Casimir bounds for Fe₉ as a 9-site fragment of the kagome lattice

All 9 sites are Fe³⁺ (s = 5/2). H = Σ J Sᵢ·Sⱼ over 11 bonds (model values, cm⁻¹):
J = 40 on 1–2, 1–3, 2–3, 3–4, 3–5, 4–5, 4–6, 5–7, 6–8, 7–9, 8–9
Bound E₀, the lowest of its 1.0×10⁷ energies, by splitting H into solvable pieces.

Bounds are rounded outwards (lower ones down, upper ones up). Gaps, the slack and its shares come from the printed numbers.

If H is a sum of pieces, E₀ is at least the sum of their lowest eigenvalues. S(A) sums the spins on the sites A, so S(A)² = Σ s(s+1) + 2Σ Sᵢ·Sⱼ. Two such spins of sizes a and b, coupled to c (written a ⊗ b → c), have S(A)·S(B) = [c(c+1) − a(a+1) − b(b+1)]/2. Images are under the 4 symmetries generated by (4 5)(6 7)(8 9) and (1 2).

Minimizing each bond, E₀ ≥ −11×40×(5/2)×(5/2 + 1) = −3850. That would need S₃·S(1,2,4,5) = −4×8.75 = −35, below its minimum −27.5.

A star is a site with some of its neighbours. A linear program shares the couplings among stars:
  20 S₃·S(1,2,4,5) ≥ −20×(5/2)×(10 + 1) = −550
  20 S₄·S(3,5,6) ≥ −20×(5/2)×(15/2 + 1) = −425; likewise S₅·S(3,4,7)
  20 S₁·S(2,3) ≥ −20×(5/2)×(5 + 1) = −300; likewise S₂·S(1,3)
  20 S₆·S(4,8) ≥ −20×(5/2)×(5 + 1) = −300; likewise S₇·S(5,9)
  20 S₈·S(6,9) ≥ −20×(5/2)×(5 + 1) = −300; likewise S₉·S(7,8)
Pairs in several pieces get their full J: 2×20 = 40 on 1–2, 1–3, 3–4, 4–5, 4–6, 6–8, 8–9 (and pairs equivalent by symmetry). So E₀ ≥ −550 − 2×425 − 2×300 − 2×300 − 2×300 = −3200. No weights do better: ⟨Sᵢ·Sⱼ⟩ = −8.75 on 1–2, 6–8, 7–9; −6.25 on 1–3, 2–3, 4–6, 5–7, 8–9; −7.5 on 3–4, 3–5, 4–5 obeys all such inequalities at this energy. But it makes S(3,4,5)² = 26.25 + 2×(−3×7.5) = −18.75, below its minimum 0.75.

Adding triangles:
  20 S(1,2,3)² ≥ 20×(1/2)×(3/2) = 15
  20 S(3,4,5)² ≥ 20×(1/2)×(3/2) = 15
  40 S₆·S(4,8) ≥ −40×(5/2)×(5 + 1) = −600; likewise S₇·S(5,9)
  40 S₈·S₉ ≥ −40×(5/2)×(5/2 + 1) = −350
Subtract the squares' s(s+1) terms, 120×8.75 = 1050. So E₀ ≥ 15 + 15 − 2×600 − 350 − 1050 = −2570.

S(A)², S(B)² and S(A)·S(B) commute, so mixed pieces are solvable too, bonded or not:
  20 S₄·S(3,5,6) + 5 S(3,5,6)² is least at 5/2 ⊗ 9/2 → 2: 20×(−13.75) + 5×24.75 = −151.25 [2 images]
  20 S(1,2,3)² ≥ 20×(1/2)×(3/2) = 15
  −10 S₆·S(3,5) + 5 S(3,5)² is least at 5/2 ⊗ 2 → 9/2: −10×5 + 5×6 = −20 [2 images]
  20 S₆·S(4,8) ≥ −20×(5/2)×(5 + 1) = −300; likewise S₇·S(5,9)
  20 S₈·S(6,9) ≥ −20×(5/2)×(5 + 1) = −300; likewise S₉·S(7,8)
Pairs in several pieces get their full J: 20 + 2×10 = 40 on 3–4; 10 − 10 = 0 on 3–6, 4–7; 2×20 = 40 on 4–5, 4–6, 6–8, 8–9 (and pairs equivalent by symmetry). Subtract the squares' s(s+1) terms, 110×8.75 = 962.5. So E₀ ≥ −2×151.25 + 15 − 2×20 − 2×300 − 2×300 − 962.5 = −2490.

Any state's mean energy bounds E₀ from above. A collinear state with 2, 4, 7, 8 down frustrates 1–3, 3–5 and gives −9×250 + 2×250 = −1750. In a coupled state Sᵢ acts as gᵢS(A) (projection theorem), with g = 1 at first. Joining A to B adds the energy K times the product S(A)·S(B), where K = Σ J gᵢgⱼ over the bonds between them:
  Align S(7,8) to 5: g = 1/2.
  S(7,8) with S₉, 5 ⊗ 5/2 → 5/2: product (8.75 − 30 − 8.75)/2 = −15, K = 2×40×(1/2) = 40, energy −600; g scales by (30 − 15)/8.75 = 12/7 and −5/7.
  S₁ with S₂, 5/2 ⊗ 5/2 → 2: product (6 − 8.75 − 8.75)/2 = −5.75, K = 40, energy −230; g scales by 1/2 and 1/2.
  S₄ with S(7,8,9), 5/2 ⊗ 5/2 → 5: product (30 − 8.75 − 8.75)/2 = 6.25, K = 0, energy 0; g scales by 1/2 and 1/2.
  S(4,7,8,9) with S₆, 5 ⊗ 5/2 → 5/2: product (8.75 − 30 − 8.75)/2 = −15, K = 40×(1/2) + 40×(3/7) = 260/7, energy −3900/7; g scales by (30 − 15)/8.75 = 12/7 and −5/7.
  S(4,6,7,8,9) with S₅, 5/2 ⊗ 5/2 → 1: product (2 − 8.75 − 8.75)/2 = −7.75, K = 40×(6/7) + 40×(36/49) = 3120/49, energy −24180/49; g scales by 1/2 and 1/2.
  S(1,2) with S(4…9), 2 ⊗ 1 → 3: product (12 − 6 − 2)/2 = 2, K = 0, energy 0; g scales by (6 + 2)/12 = 2/3 and 1/3.
  S(1,2,4…9) with S₃, 3 ⊗ 5/2 → 1/2: product (0.75 − 12 − 8.75)/2 = −10, K = 2×40×(1/3) + 40×(1/7) + 40×(1/6) = 820/21, energy −8200/21.
So E₀ ≤ −600 − 230 − 3900/7 − 24180/49 − 8200/21 < −2271.0, with S = 1/2.

method | certified E₀ | relative gap to −2366.0
11 bonds | ≥ −3850.0 | 63%
+ 25 stars | ≥ −3200.0 | 35%
+ 2 triangles | ≥ −2570.0 | 8.6%
9 pieces as above | ≥ −2490.0 | 5.2%
best mixed pieces found (0.3 s) | ≥ −2456.7 | 3.8%
SDP, ⟨O†O⟩ ≥ 0 for O linear in the spins (17 moments, <0.1 s) | ≥ −2769.5 | 17%
SDP, O quadratic (264 moments, 0.2 s) | ≥ −2388.5 | 0.95%
collinear | ≤ −1750.0 | 26%
coupled | ≤ −2271.0 | 4.0%
matrix-product state (80 multiplets kept, S = 1/2, 2 s) | ≤ −2366.0 | 0

Uncertified ⟨Sᵢ·Sⱼ⟩, averaged over images, in the matrix-product state (coupled state in brackets): −5.75 (−5.75) on 1–2, −3.27 (−3.33) on 1–3, −2.88 (−1.55) on 3–4, −4.96 (−6.64) on 4–5, −7.25 (−6.60) on 4–6, −7.19 (−6.96) on 6–8, −7.26 (−7.50) on 8–9. The last split's slack, −2366 + 2490 = 124, divides among its pieces by how far their means in that state (from unrounded correlations) exceed their minima:
piece | mean | minimum | share with images
−10 S₆·S(3,5) + 5 S(3,5)² | −3 | −20 | 27%
20 S₄·S(3,5,6) + 5 S(3,5,6)² | −137.7 | −151.25 | 22%
20 S₆·S(4,8) | −288.9 | −300 | 18%
20 S₈·S(6,9) | −289 | −300 | 18%
20 S(1,2,3)² | 33.7 | 15 | 15%